Free energy of the spin-½ anisotropic XY antiferromagnet in a field on the triangular lattice at T = 6

The infinite triangular lattice has a site at each integer (x,y). Bonds join sites that differ by (1,0), (0,1) or (1,−1). Each site has Pauli matrices X, Y, Z, and H is the sum of 2 XᵢXⱼ + YᵢYⱼ over bonds and −2 Zᵢ over sites. Bound f = −T ln tr e^(−H/T) per site.

Bounds are rounded outwards (lower ones down, upper ones up). Gaps and their scale Δ come from the printed numbers, and Δ is rounded up.

Cover the lattice with copies of a tile of N sites. The product of their Gibbs states gives Nf ≤ −T ln tr e^(−H_tile/T) + ⟨cut bonds⟩ (Gibbs–Bogoliubov). For a lower bound, put bonds related by H's symmetries in one class, and divide each coupling in the tile by the share of its class that the tiles keep. H is then the mean of that tiling's symmetric images, and as f is concave in H, Nf is at least the scaled tile's free energy.

The tile 1 = (0,−1), 2 = (0,0), repeated by (1,0) and (0,2), has these levels.
even number of ↓: on ↑↑, ↓↓, [−4, 1; 1, 4] gives −√17, √17
odd number of ↓: on ↑↓, ↓↑, [0, 3; 3, 0] gives −3, 3
The trace is e^(0.687184) + e^(1/2) + e^(−1/2) + e^(−0.68718) ≈ 4.7464, and the cut bonds average zero, so f ≤ −4.6721. Scaling 1–2 by 6 makes the trace e^(3) + e^(1.2019) + e^(−1.202) + e^(−3) ≈ 23.762, so f ≥ −9.5043.

The tile 1 = (0,0), 2 = (1,0), 3 = (0,1), repeated by (3,0) and (1,1), has these levels.
even number of ↓: on ↑↑↑, ↑↓↓, ↓↑↓, ↓↓↑, [−6, 1, 1, 1; 1, 2, 3, 3; 1, 3, 2, 3; 1, 3, 3, 2] gives 1 − 2√13, −1 (×2), 1 + 2√13
odd number of ↓: on ↑↑↓, ↑↓↑, ↓↑↑, ↓↓↓, [−2, 3, 3, 1; 3, −2, 3, 1; 3, 3, −2, 1; 1, 1, 1, 6] gives −5 (×2), 3, 7
The trace is e^(1.03518) + 2e^(5/6) + 2e^(1/6) + e^(−1/2) + e^(−7/6) + e^(−1.3685) ≈ 10.9527, so f ≤ −4.7871. Scaling 1–2, 1–3, 2–3 by 3 makes the trace 2e^(11/6) + 3e^(7/6) + e^(−0.631) + e^(−3.04) + e^(−7/2) ≈ 22.7533, so f ≥ −6.2495.

The tile 1 = (0,−1), 2 = (1,−1), 3 = (−1,0), 4 = (0,0), repeated by (2,0) and (0,2), has these levels.
even number of ↓: the characteristic polynomial has the factor E⁵ − 3E⁴ − 146E³ + 150E² + 4689E + 45, and the levels are −8.646, −6.784, −3 (×2), −0.010, 3, 6.962, 11.478
odd number of ↓: the characteristic polynomial has the factor E⁴ − 6E³ − 104E² + 294E + 263, and the levels are −8.941, −7, −√17, −0.720, 1, 3.308, √17, 12.353
With them unrounded, the trace is e^(1.49) + e^(1.44) + e^(7/6) + e^(1.13) + e^(0.69) + … ≈ 25.508, so f ≤ −4.8584. Scaling 1–2, 1–3, 1–4, 2–4, 3–4 by 12/5 makes the trace e^(2.93) + e^(2.75) + e^(28/15) + e^(1.44) + 2e^(6/5) + … ≈ 60.68, so f ≥ −6.1585.

These are the bounds from the most compact tiles found, with times that leave out that search.
N | bonds kept | f ≥ | f ≤ | time
2 | 1 of 6 | −9.5043 | −4.6721 | <0.01 s
3 | 3 of 9 | −6.2495 | −4.7871 | <0.01 s
4 | 5 of 12 | −6.1585 | −4.8584 | <0.01 s
5 | 7 of 15 | −5.9801 | −4.8977 | <0.01 s
6 | 9 of 18 | −5.9146 | −4.9246 | 0.01 s
7 | 12 of 21 | −5.7716 | −4.9782 | 0.02 s
8 | 14 of 24 | −5.7387 | −4.9867 | 0.03 s
9 | 16 of 27 | −5.7172 | −4.9934 | 0.1 s
10 | 19 of 30 | −5.6610 | −5.0245 | 0.4 s

Now order the sites by y, then x. Give each a shield, a few earlier sites, and let h be its bonds to earlier sites plus its field. By strong subadditivity, f is at least the mean over sites of ⟨h⟩ − T[S(site and shield) − S(shield)]. Each term alone is at least −T ln λmax(R), where R is e^(−h/T) traced over the site.
(0,0) has the earlier neighbours (−1,0), (1,−1), (0,−1), and R has eigenvalues 2.244 (×2), 2.269 (×2), 2.396, 2.457, 3.330, 3.341. Its shield then grows by (2,−1), (3,−1).
So −6 ln(3.341) gives f ≥ −7.24. The Markov entropy decomposition instead minimizes that mean over density matrices that agree wherever their images under H's symmetries overlap, with shields grown to k sites. Its gap to the best tiling's f ≤ −5.0245 is given relative to Δ = 1.17, the most that the best lower bound lets f lie below −T ln 2.
k | unknown averages | f ≥ | gap/Δ | time
3 | 27 | −5.5033 | 41% | 0.06 s
4 | 198 | −5.3414 | 27% | 0.3 s
5 | 904 | −5.3256 | 26% | 5 s

These are some uncertified averages in the density matrices that attain those bounds, with a dash where none of them holds the sites.
average | k = 3 | k = 4 | k = 5
⟨XX⟩ on (0,0), (1,0) | −0.231 | −0.200 | −0.196
⟨YY⟩ on (0,0), (1,0) | −0.100 | −0.096 | −0.095
⟨Z⟩ on (0,0) | 0.245 | 0.252 | 0.254
⟨XX⟩ on (0,0), (2,−1) | 0.808 | 0.249 | 0.203
⟨XX⟩ on (−1,0), (2,−1) | – | −0.313 | −0.033
⟨XX⟩ on (0,−1), (2,−1) | – | −0.347 | −0.398

For comparison, the high-temperature series −T ln 2 − (19/2)T⁻¹ + 18T⁻² + (31/12)T⁻³ is no bound. It is set beside the bounds on f here.
T | k = 4 ≥ | tiles ≤ | series
24 | −17.007 | −16.900 | −17.000
12 | −9.009 | −8.814 | −8.983
6 | −5.342 | −5.024 | −5.230
3 | −3.845 | −3.412 | −3.150
3/2 | −3.321 | −2.815 | 1.392